Stark shift of 3-bromothietane at 80 kV/cm

Treat 3-bromothietane (SMILES BrC1CSC1), in one puckered conformation, as a rigid rotor with principal axes a, b and c, ignoring nuclear spin and any torsion or inversion (whose tunnelling can average away a component of a real dipole). Its calculated dipole (B3LYP/def2-SVPD) is 0.46 D along the a axis and 0.41 D along the c axis. With no angular momentum about the field, a state is a function of the field's direction n = (x, y, z) in the frame (a, b, c). In GHz, with its rounded rotational constants, a coupling of 0.5034 per D·kV/cm and L = −i n×∇ on the unit sphere,

H = 9.56 L_x² + 1.08 L_y² + L_z² − 18.5x − 16.5z.

Bound its lowest eigenvalue E, and how well 80 kV/cm orients the dipole. All claims are about this model, not about experiment.

Bounds, including derived ones and any figure marked "at least", are rounded outwards (lower ones down, upper ones up), and the field term's minimum is rounded down. Gaps and percentages come from the printed bounds.

The field term alone gives E ≥ −24.7892. To use the kinetic energy, take Barta's bound E ≥ min Hψ/ψ with ψ = exp(k·n). The linear part of this local energy is (2.08k_x − 18.5)x + (10.64k_z − 16.5)z, when k_y = 0, and the rest is −9.56(n×k)_x² − 1.08(n×k)_y² − (n×k)_z². Cancelling the linear part, with k ≈ (8.89, 0, 1.55), proves E ≥ −102.1, worse than before. The better choice k = (1.9, 0, 0.8) has

Hψ/ψ ≈ −14.548x − 7.988z − 0.691x² + 3.283xz − 9.728y² − 3.899z².

Add 9.73(x² + y² + z² − 1), which is zero, and complete the squares:

9.039(x + 0.1816z − 0.8048)² + 0.0016y² + 5.533(z − 0.4831)² − 16.875.

Done in exact fractions, this gives E ≥ −16.88.

From above, k = (2.4, 0, 1) has |⟨n⟩| = coth 2|k| − 1/(2|k|) = 0.8077532, with |k| = 2.600000, and energy (0.8077532/2.600000)(1.04·2.4² + 5.32·1² − 18.5·2.4 − 16.5·1). Hence E ≤ −15.406.

For a convergent ladder, keep the spherical harmonics up to J, and within the rest replace the field term by its minimum, about −24.7892. That lowers H and leaves only shell J + 1 coupled; higher shells lie above 1(J + 2)(J + 3) − 24.7892. At J = 0 the coupled levels solve E = −18.5²/[3(−22.71 − E)] − 16.5²/[3(−14.15 − E)], the rest of shell 1 lies at −14.23, and the bound is the least of all these.

J | lower | Ritz (upper) | gap/|E| | time
0 | −29 | 0 | 187% | 7 ms
1 | −24 | −12 | 78% | 6 ms
2 | −18.3 | −14.8 | 23% | 5 ms
3 | −15.54 | −15.41 | 0.84% | 6 ms
4 | −15.4713 | −15.4657 | 0.036% | 7 ms
5 | −15.46897 | −15.46879 | 0.0012% | 9 ms
6 | −15.468905 | −15.468900 | 3.2×10⁻⁵% | 10 ms
7 | −15.468904 | −15.468903 | 6.5×10⁻⁶% | 20 ms

So the exponentials miss E by 9.1% from below and 0.41% from above, and the ladder passes them at J = 3 and J = 3. Second-order perturbation theory, −(18.5²/2.08 + 16.5²/10.64)/3 = −63.4, is too low by at least 47. Harmonic libration about the field, with quanta 7.317 and 15.41, gives half their sum less 24.7892, or −13.43, too high by at least 2.0. Taken alone, the dipole along a gives [−12.830, −12.829] and the dipole along c gives [−6.4133, −6.4132]; their sum is too low by at least 3.7.

E is concave in the field, and its slope against the relative field is −√(18.5² + 16.5²)⟨cos⟩, for the angle between dipole and field. At 79.2 and 80.8 kV/cm it is at least −15.27827 and −15.65982, against at most −15.4689 midway. So (−15.27827 + 15.4689)/0.01 ≤ √(18.5² + 16.5²)⟨cos⟩ ≤ (−15.4689 + 15.65982)/0.01, and for 3-bromothietane ⟨cos⟩ lies in [0.7690, 0.7702]. The last Ritz state has ⟨n⟩ = (0.742, 0, 0.324), uncertified, for a dipole along (0.746, 0, 0.666). The next eigenvalue of this H, 2.08 above E without a field, lies in [−7.153069, −7.153064] by the last row's matrices, which is 8.31583 to 8.31584 above it.

Gaps and ratios use the printed bounds unless stated. Intermediate decimals and uncertified values are each rounded from full precision, but the libration estimate uses the printed ones. The comparisons with E use the table's best bounds, which are tighter than the worked exponentials'.